The size of the ground state of a regularized Yukawa well, from energies alone

In the continuum in three dimensions, H = −∇² + V(r) (ħ = 1, mass ½), with V(r) = −80(e^(−r) − e^(−3r))/r. Without its wavefunction, bound the ground state's kinetic energy ⟨T⟩, ⟨r²⟩, ⟨1/r⟩, the density at the origin, and the polarizability α, defined by the second-order shift −½αF² under a potential Fz. Each gap is relative to the middle of its interval.

Bounds are rounded outwards (lower ones down, upper ones up), and the least transition energy Δ is rounded down. Gaps and other percentages come from the printed numbers.

Validated node counts give −71.37382 < E < −71.37381 for the ground state, and put the lowest p level above −42.70188. So every dipole transition costs at least Δ = 28.6719. The Thomas–Reiche–Kuhn sum Σ(Eₙ − E)|⟨n|z|0⟩|² = 1 then gives ⟨r²⟩ ≤ 3/Δ ≤ 0.10464 and ⟨T⟩ ≥ 3Δ/4 ≥ 21.503 (Bertlmann–Martin).

For any f, the ground-state energy E(δ) of H + δf is concave in δ, with slope ⟨f⟩ at 0. So ⟨f⟩ lies between (E(δ) − E)/δ and (E − E(−δ))/δ, which need only lower bounds on E(±δ) and the upper bound on E. A numerical wavefunction was used to choose the size of δ, but any δ gives valid bounds.

For f = T, which changes the mass:
δ | E(δ) above | lower | E(−δ) above | upper | gap
0.1 | −69.175 | 21.9 | −73.769 | 24.0 | 9.2%
0.02 | −70.91936 | 22.72 | −71.83607 | 23.12 | 1.7%
0.004 | −71.28231 | 22.875 | −71.46564 | 22.958 | 0.36%

For f = r², H − δf is unbounded below, which gives no upper bound:
δ | E(δ) above | lower
20 | −69.41772 | 0.0978
4 | −70.97015 | 0.10091
0.8 | −71.29253 | 0.10160

For f = 1/r:
δ | E(δ) above | lower | E(−δ) above | upper | gap
0.5 | −69.0977 | 4.55 | −73.7047 | 4.67 | 2.6%
0.1 | −70.91425 | 4.595 | −71.83557 | 4.618 | 0.50%
0.02 | −71.28173 | 4.6040 | −71.46599 | 4.6090 | 0.11%

For f = V′ = 80(1 + r)e^(−r)/r² − 80(1 + 3r)e^(−3r)/r²:
δ | E(δ) above | lower | E(−δ) above | upper | gap
0.01 | −69.57220 | 180.16 | −73.18377 | 181.00 | 0.47%
0.002 | −71.01282 | 180.49 | −71.73515 | 180.67 | 0.10%
0.0004 | −71.30159 | 180.550 | −71.44606 | 180.625 | 0.042%

From ⟨T⟩ ≤ 22.958, Heisenberg's inequality gives ⟨r²⟩ ≥ 2.25/⟨T⟩ ≥ 0.098005, and its Coulomb version gives ⟨1/r⟩ ≤ √⟨T⟩ ≤ 4.7915. The first is exact for a Gaussian and the second for an exponential. At the uncertified true values, ⟨T⟩ ≈ 22.916, ⟨r²⟩ ≈ 0.10179 and ⟨1/r⟩ ≈ 4.6066, these two inequalities miss by 3.5% and 3.9%, while the sum rule misses ⟨r²⟩ by 2.8% and ⟨T⟩ by 6.2%.

Altogether 0.1016 ≤ ⟨r²⟩ ≤ 0.10464. Since α = 2Σ|⟨n|z|0⟩|²/(Eₙ − E), Cauchy–Schwarz with the sum rule gives α ≥ ⟨r²⟩²/4.5 ≥ 0.00229 (Kirkwood), and replacing each denominator by Δ gives α ≤ 2⟨r²⟩/(3Δ) ≤ 0.00244. By Schwinger's identity, |ψ(0)|² = ⟨V′⟩/(4π) is between 14.3677 and 14.3737.

The same steps for other parameters, each with its own small δ:
- V = −5(e^(−r) − e^(−3r))/r has Δ = 0.43468 and 0.3260 ≤ ⟨T⟩ ≤ 0.9839, so 2.286 ≤ ⟨r²⟩ ≤ 6.902, which miss the uncertified 3.0586 by 25% and 126%. Concavity gives ⟨r²⟩ ≥ 3.038, so 2.05 ≤ α ≤ 10.6.
- V = −20(e^(−r) − e^(−3r))/r has Δ = 7.1851 and 5.388 ≤ ⟨T⟩ ≤ 6.301, so 0.3570 ≤ ⟨r²⟩ ≤ 0.4176, which miss the uncertified 0.38587 by 7.5% and 8.2%. Concavity gives ⟨r²⟩ ≥ 0.3845, so 0.0328 ≤ α ≤ 0.0388.